A particle in a floor plan of seven rectangles

A · B
C D E
F G ·

The columns are 2, 1 and 1 wide, and the rows, from the top, 4, 1 and 1 high. Bound the lowest eigenvalue λ of the continuum −∇² in the lettered region, with ψ = 0 on its walls. Then bound the probabilities of some well-occupied rectangles.

Bounds, including those on probabilities, are rounded outwards (lower ones down, upper ones up). Gaps and the probabilities' ranges come from the printed bounds.

Enlarging the region lowers λ, so the enclosing 4×6 box gives λ ≥ π²(1/16 + 1/36) ≥ 0.8910. Rounding it into a disc of the same area 19 also lowers it (Faber–Krahn), so λ ≥ 2.4048²π/19 ≥ 0.9562. Along a wall-to-wall chord of length ℓ, the kinetic energy is at least π²/ℓ² per unit probability. Summed over the axis-parallel chords through a point, 1/ℓ² is 1/36 + 1/16 = 13/144 in C; 1/25 + 1/16 = 41/400 in E; 1/36 + 1/9 = 5/36 in F; 1/36 + 1/4 = 5/18 in A; 1/16 + 1/4 = 5/16 in D; 1/9 + 1/4 = 13/36 in G; and no less in B. So λ ≥ 13π²/144 ≥ 0.8910.

The inscribed 2×6 rectangle ACF gives λ ≤ 5π²/18 ≤ 2.742. A better trial state mixes the normalized ground states of two rectangles, each extended by zero: u₁ on ACF (2×6, level 2.742) and u₂ on CDFG (3×2, level 3.565). Where they overlap, (∫uᵢuⱼ, ∫∇uᵢ·∇uⱼ) is (0.290, 0.398) for u₁u₂. These are rounded to the safe side, and ψ = 5u₁ + 2u₂ has ∫ψ² ≥ 34.8 and ∫|∇ψ|² ≤ 90.77, so λ ≤ 2.609.

Hersch's method gives each shared edge its own number p, and adds p∫ψ² over that edge to the energy on one side and −p∫ψ² on the other, which changes nothing in total. Each rectangle then separates into intervals with these Robin coefficients at their ends (∞ at walls), and λ is at least the lowest rectangle's level. The table gives each interval's two coefficients and its ground state, with rounded constants and coordinates measured within the rectangle, and adds up the exact levels, each rounded down.

rectangle | x ends: ground state | y ends: ground state | level ≥
A | (∞, ∞): sin(πx/2) | (−0.44, ∞): sinh(0.407(4−y)) | 2.467 − 0.167 = 2.300
B | (∞, ∞): sin(πx) | (−2.75, ∞): sinh(2.75(4−y)) | 9.869 − 7.563 = 2.306
C | (∞, 1.2): sin(1.18x) | (0.54, 0.44): cos(0.950y − 0.52) | 1.396 + 0.903 = 2.299
D | (−1.2, 1.97): sinh(1.14(1−x) + 0.66) | (0.64, ∞): sin(1.90(1−y)) | −1.289 + 3.595 = 2.306
E | (−1.97, ∞): sinh(1.88(1−x)) | (∞, 2.75): sin(2.42y) | −3.536 + 5.856 = 2.320
F | (∞, 0.52): sin(1.02x) | (∞, −0.54): sin(1.12y) | 1.042 + 1.259 = 2.301
G | (−0.52, ∞): sin(1.14(1−x)) | (∞, −0.64): sin(1.00y) | 1.309 + 1.005 = 2.314

Hence λ ≥ 2.299, set by C. Subdividing tightens this. Each row below uses the optimal p on its grid for the lower bound, and Rayleigh–Ritz with piecewise biquadratic functions for the upper one. Graded parts grow as 1:3:5:… from both ends.

parts per side | numbers p | functions | lower | upper | gap/upper | time
1 | 7 | 15 | 2.301 | 2.480 | 7.2% | 8 ms
2 equal | 42 | 85 | 2.348 | 2.454 | 4.3% | 20 ms
4 equal | 196 | 393 | 2.389 | 2.438 | 2.0% | 40 ms
8 equal | 840 | 1681 | 2.411 | 2.434 | 0.94% | 0.1 s
8 graded | 840 | 1681 | 2.421 | 2.432 | 0.45% | 0.2 s
16 graded | 3472 | 6945 | 2.4282 | 2.4312 | 0.12% | 0.5 s

The certificate's 2.299 closes 91% of the gap between Faber–Krahn's 0.9562 and the upper bound 2.4312.

Add a potential ±v where the ground state has probability P. As a trial state it gives λ(±v) ≤ λ ± vP, so with λ ≤ 2.4312, Hersch's lower bounds on λ(+v) and λ(−v) confine P.

place | v | λ(+v) ≥ | λ(−v) ≥ | proved range of P | best trial state
A | 0.2 | 2.4987 | 2.3364 | 33.7% to 47.4% | 40.5%
C | 0.2 | 2.5015 | 2.3445 | 35.1% to 43.4% | 39.2%
F | 0.5 | 2.4868 | 2.3496 | 11.1% to 16.4% | 13.6%
D | 0.5 | 2.4452 | 2.4041 | 2.8% to 5.5% | 4.0%